LiB⁷⁺ at a bond length of 1: from a local energy fitted at a few configurations to a proof

An electron moves around two fixed nuclei on the z axis: A, of charge 5, at z = −0.5, and B, of charge 3, at z = 0.5. The boron nucleus is A, not B. The electron's distances are a from A and b from B. E is the ground-state energy. In atomic units, without the constant Coulomb energy between A and B,
  H = −∇²/2 + V, with V = −5/a − 3/b.
A large variational calculation gives E ≈ −15.5477 (computed), and the continuum starts at 0. The task is to prove a lower bound without a basis set.

Use the prolate spheroidal coordinates λ = a + b and μ = a − b, and let p = λ² − μ², so that λ ≥ 1, −1 ≤ μ ≤ 1 and V = 4μ/p − 16λ/p. The lowest state is unique and has no nodes, so it is a function of λ and μ. With Δ = ∇²,
  |∇λ|² = 4(λ² − 1)/p, |∇μ|² = 4(1 − μ²)/p, ∇λ·∇μ = 0, Δλ = 8λ/p, Δμ = −8μ/p.

The local energy of φ = exp(−S) is
  W = Hφ/φ = V + ΔS/2 − |∇S|²/2.
For any state ψ of this form, integration by parts gives ⟨ψ|H − W|ψ⟩ = ∫|∇ψ − ψ∇φ/φ|²/2 ≥ 0, so E ≥ inf W (Barta's inequality). Here S must be finite inside the region. It may have cusps, but no kink across a surface, which would add a delta function to W. It is easy to choose the coefficients that maximize the lowest W on a sample of configurations, but that proves nothing, since the optimum tends to push W down wherever it is not sampled. So minimize W numerically to find a counterexample, a simple configuration where W is lower, add it to the sample, and optimize again. The coefficients are rounded one at a time, optimizing the rest again. Rounding can lower W a little. The final bound is a round number just below inf W, and its gap to E comes from the printed numbers. Where W can diverge, the constraint is that its leading coefficient is not negative. Limits are for ε → 0⁺.

Take S = αλ + βμ + γ ln(1.5 − μ) + δμ³ + η ln(1 + λ), for which
  W = 4(α − 4)λ/p + 4(1 − β)μ/p + 12δμ(1 − μ²)/p − 12δμ³/p + 4ηλ/(p(1 + λ)) − 2η(λ² − 1)/(p(1 + λ)²) + 4γμ/(p(1.5 − μ)) − 2γ(1 − μ²)/(p(1.5 − μ)²) − 2(α + η/(1 + λ))²(λ² − 1)/p − 2(1 − μ²)(β + 3δμ² − γ/(1.5 − μ))²/p.
The last three terms of S were picked by scanning about 40 simple ones, with constants sized from the variational wave function. That scan already optimized S over all configurations, and proved E ≥ −15.621 with
  S = 2.794λ + 3.716μ + 2.87 ln(1.5 − μ) − 0.046μ³ − 0.446 ln(1 + λ).
Here the coefficients are found again from a sample, and the known optimum's gap to E sets how finely to round, and when to stop.

Begin with a sample of typical configurations, drawn at random from the variational wave function and moved to the nearest points of a coarse grid:
  λ = 1.5, μ = −1 (on the axis, 0.25 from A): W = −2α² − 1.6αη − 0.32η² + 4.8α + 3.2β − 1.28γ + 9.6δ + 1.6η − 22.4
  λ = 1.1, μ = −1 (on the axis, 0.050 from A): W = −2α² − 40αη/21 − 200η²/441 + 440α/21 + 400β/21 − 160γ/21 + 400δ/7 + 200η/21 − 720/7
  λ = 1.5, μ = −0.5 (0.50 from A): W ≈ −13 + 3α + β − 0.6875γ − 1.5δ + η − (1.118α + 0.4472η)² − (0.866β − 0.433γ + 0.6495δ)²
  λ = 1.1, μ = 0 (in the midplane): W ≈ −14.5455 + 3.63636α − 0.734619γ + 1.65289η − (0.589158α + 0.280552η)² − (1.28565β − 0.857099γ)²
  λ = 2, μ = −0.5 (0.75 from A): W ≈ −9.067 + 2.133α + 0.5333β − 0.3667γ − 0.8δ + 0.5333η − (1.265α + 0.4216η)² − (0.6325β − 0.3162γ + 0.4743δ)²
  λ = 1.25, μ = −1 (on the axis, 0.13 from A): W = −2α² − 16αη/9 − 32η²/81 + 80α/9 + 64β/9 − 128γ/45 + 64δ/3 + 32η/9 − 128/3
  λ = 1, μ = −0.5 (between A and B, 0.25 from A): W = −2β² + 2βγ − 3βδ − γ²/2 + 3γδ/2 − 9δ²/8 + 16α/3 + 8β/3 − 11γ/6 − 4δ + 8η/3 − 24
  λ = 1.1, μ = −0.5 (0.30 from A): W ≈ −20.417 + 4.5833α + 2.0833β − 1.4323γ − 3.125δ + 2.0833η − (0.66144α + 0.31497η)² − (1.25β − 0.625γ + 0.9375δ)²
The last two were added one at a time, because the fits to smaller samples lost too much in rounding.

Round 1. The best coefficients for the sample are about η = −0.75, δ = 2.7, γ = −34.72, β = −19.007 and α = 2.3956, and the lowest W in it is then −11.347. That is above the computed E, so W must be lower somewhere else.
A counterexample is λ = 1, μ = 1 − ε (at B), where
  εW → 2α − 2β + 4γ − 6δ + η − 6.
With these coefficients that is −120, so W → −∞. Add it to the sample.

Round 2. The best coefficients for the sample are about η = −0.51, δ = 0.45, γ = 1.94, β = 1.9734 and α = 2.708, and the lowest W in it is then −14.609. That is above the computed E, so W must be lower somewhere else.
A counterexample is λ = 1, μ = −0.995 (between A and B, 0.0025 from A), where
  W ≈ −2003 + 401α + 399β − 160.24γ + 1173.1δ + 200.5η − (1.4142β − 0.56682γ + 4.2003δ)².
With these coefficients that is −27.8. Add it to the sample.

Round 3. The best coefficients for the sample are about η = −0.18, δ = 0.45, γ = 1.94, β = 1.987 and α = 2.5626, and the lowest W in it is then −14.644. That is above the computed E, so W must be lower somewhere else.
A counterexample is λ = 1, μ = −0.96 (between A and B, 0.020 from A), where
  W ≈ −253.06 + 51.02α + 48.98β − 20.241γ + 123.9δ + 25.51η − (1.4142β − 0.57488γ + 3.91δ)².
With these coefficients that is −25.0. Add it to the sample.

Round 4. The best coefficients for the sample are about η = 2, δ = 0.434, γ = 1.91, β = 2.11 and α = 1.598, and the lowest W in it is then −14.892. That is above the computed E, so W must be lower somewhere else.
A counterexample is λ = 1, μ = 0.99 (between A and B, 0.0050 from B), where
  W ≈ −605.025 + 201.005α − 198.995β + 382.497γ − 573.225δ + 100.503η − (1.41421β − 2.77297γ + 4.15821δ)².
With these coefficients that is −21.16. Add it to the sample.

Round 5. The best coefficients for the sample are about η = 2, δ = 0.433, γ = 1.931, β = 2.121 and α = 1.598, and the lowest W in it is then −14.896. That is above the computed E, so W must be lower somewhere else.
A counterexample is λ = 1, μ = −0.9 (between A and B, 0.050 from A), where
  W ≈ −103.16 + 21.053α + 18.947β − 8.242γ + 35.242δ + 10.526η − (1.4142β − 0.58926γ + 3.4365δ)².
With these coefficients that is −20.15. Add it to the sample.

Round 6. The best coefficients for the sample are about η = 4.1, δ = 0.346, γ = 1.9, β = 2.436 and α = 0.6835, and the lowest W in it is then −15.272. That is above the computed E, so W must be lower somewhere else.
A counterexample is λ = 1.1, μ = 1 (on the axis, 0.050 from B), where
  W ≈ −64.762 + 20.952α − 19.048β + 38.095γ − 57.143δ + 9.5238η − (1.4142α + 0.67344η)².
With these coefficients that is −19.08. Add it to the sample.

Round 7. The best coefficients for the sample are about η = 3.9, δ = 0.327, γ = 2.02, β = 2.53 and α = 0.7764, and the lowest W in it is then −15.281. That is above the computed E, so W must be lower somewhere else.
A counterexample is λ = 1.1, μ = −0.8 (0.15 from A), where
  W ≈ −36.49 + 7.719α + 5.614β − 2.68γ + 4.716δ + 3.509η − (0.8584α + 0.4088η)² − (1.124β − 0.4887γ + 2.158δ)².
With these coefficients that is −18.16. Add it to the sample.

Round 8. The best coefficients for the sample are about η = −0.46, δ = −0.019, γ = 1.85, β = 3.234 and α = 2.7937, and the lowest W in it is then −15.551.
A counterexample is λ = 1, μ = 0.9 (between A and B, 0.050 from B), where
  W ≈ −65.263 + 21.053α − 18.947β + 26.023γ − 35.242δ + 10.526η − (1.4142β − 2.357γ + 3.4365δ)².
With these coefficients that is −23.78. Add it to the sample.

Round 9. The best coefficients for the sample are about η = −0.46, δ = −0.033, γ = 2.34, β = 3.4692 and α = 2.796, and the lowest W in it is then −15.572.
A counterexample is λ = 1, μ = 0.8 (between A and B, 0.10 from B), where
  W ≈ −35.556 + 11.111α − 8.8889β + 8.6168γ − 7.4667δ + 5.5556η − (1.4142β − 2.0203γ + 2.7153δ)².
With these coefficients that is −17.48. Add it to the sample.

Round 10. The best coefficients for the sample are about η = −0.457, δ = −0.047, γ = 2.83, β = 3.705 and α = 2.797, and the lowest W in it is then −15.592.
A counterexample is λ = 1, μ = 0.76 (between A and B, 0.12 from B), where
  W ≈ −30.6818 + 9.4697α − 7.19697β + 6.07333γ − 3.35091δ + 4.73485η − (1.41421β − 1.9111γ + 2.45055δ)².
With these coefficients that is −15.759. Add it to the sample.

Round 11. The best coefficients for the sample are about η = −0.456, δ = −0.05, γ = 2.93, β = 3.7535 and α = 2.797, and the lowest W in it is then −15.597.
A counterexample is λ = 1/ε + 1, μ = 0 (far away, in the midplane), where
  W → −2α².
With these coefficients that is −15.646. Add it to the sample.

Round 12. The best coefficients for the sample are about η = −0.446, δ = −0.0494, γ = 2.92, β = 3.748 and α = 2.7925, and the lowest W in it is then −15.598.
A counterexample is λ = 1, μ = −0.7 (between A and B, 0.15 from A), where
  W ≈ −36.863 + 7.8431α + 5.4902β − 2.9088γ − 0.32941δ + 3.9216η − (1.4142β − 0.64282γ + 2.0789δ)².
With these coefficients that is −15.637. Add it to the sample.

Round 13. The best coefficients for the sample are about η = −0.39, δ = −0.045, γ = 2.87, β = 3.718 and α = 2.7704, and the lowest W in it is then −15.605.
A counterexample is λ = 1.2, μ = −0.7 (0.25 from A), where
  W ≈ −23.158 + 5.0526α + 2.9474β − 1.5615γ − 0.17684δ + 2.1053η − (0.96245α + 0.43748η)² − (1.0362β − 0.47099γ + 1.5232δ)².
With these coefficients that is −15.641. Add it to the sample.

Round 14. The best coefficients for the sample are about η = −0.447, δ = −0.054, γ = 2.94, β = 3.7677 and α = 2.7942, and the lowest W in it is then −15.616.
A counterexample is λ = 1, μ = −0.6 (between A and B, 0.20 from A), where
  W ≈ −28.75 + 6.25α + 3.75β − 2.23923γ − 3.15δ + 3.125η − (1.41421β − 0.673435γ + 1.52735δ)².
With these coefficients that is −15.634. Add it to the sample.

Round 15. The best coefficients for the sample are about η = −0.444, δ = −0.051, γ = 2.9, β = 3.743 and α = 2.7944, and the lowest W in it is then −15.617.
A counterexample is λ = 1.202, μ = 0.76 (0.22 from B), where
  W ≈ −18.672 + 5.5443α − 3.5055β + 2.9582γ − 1.6322δ + 2.3063η − (1.0128α + 0.45996η)² − (0.987β − 1.3338γ + 1.7103δ)².
With these coefficients that is −15.626. Add it to the sample.

Round 16. The best coefficients for the sample are about η = −0.447, δ = −0.049, γ = 2.9, β = 3.7365 and α = 2.7944, and the lowest W in it is then −15.617.
No configuration is much lower now. With S = 2.7944λ + 3.7365μ + 2.9 ln(1.5 − μ) − 0.049μ³ − 0.447 ln(1 + λ), the inequality W ≥ −15.623, with its denominators cleared, was verified rigorously for all configurations by Bernstein subdivision. That proves E ≥ −15.623, which leaves a gap of 0.075 to the computed E. This bound is worse than the −15.621 that the scan had already proved. Without rounding, the lowest W in the sample could reach −15.616 (computed). So no coefficients can give more than about that, and the rest of the gap needs more terms.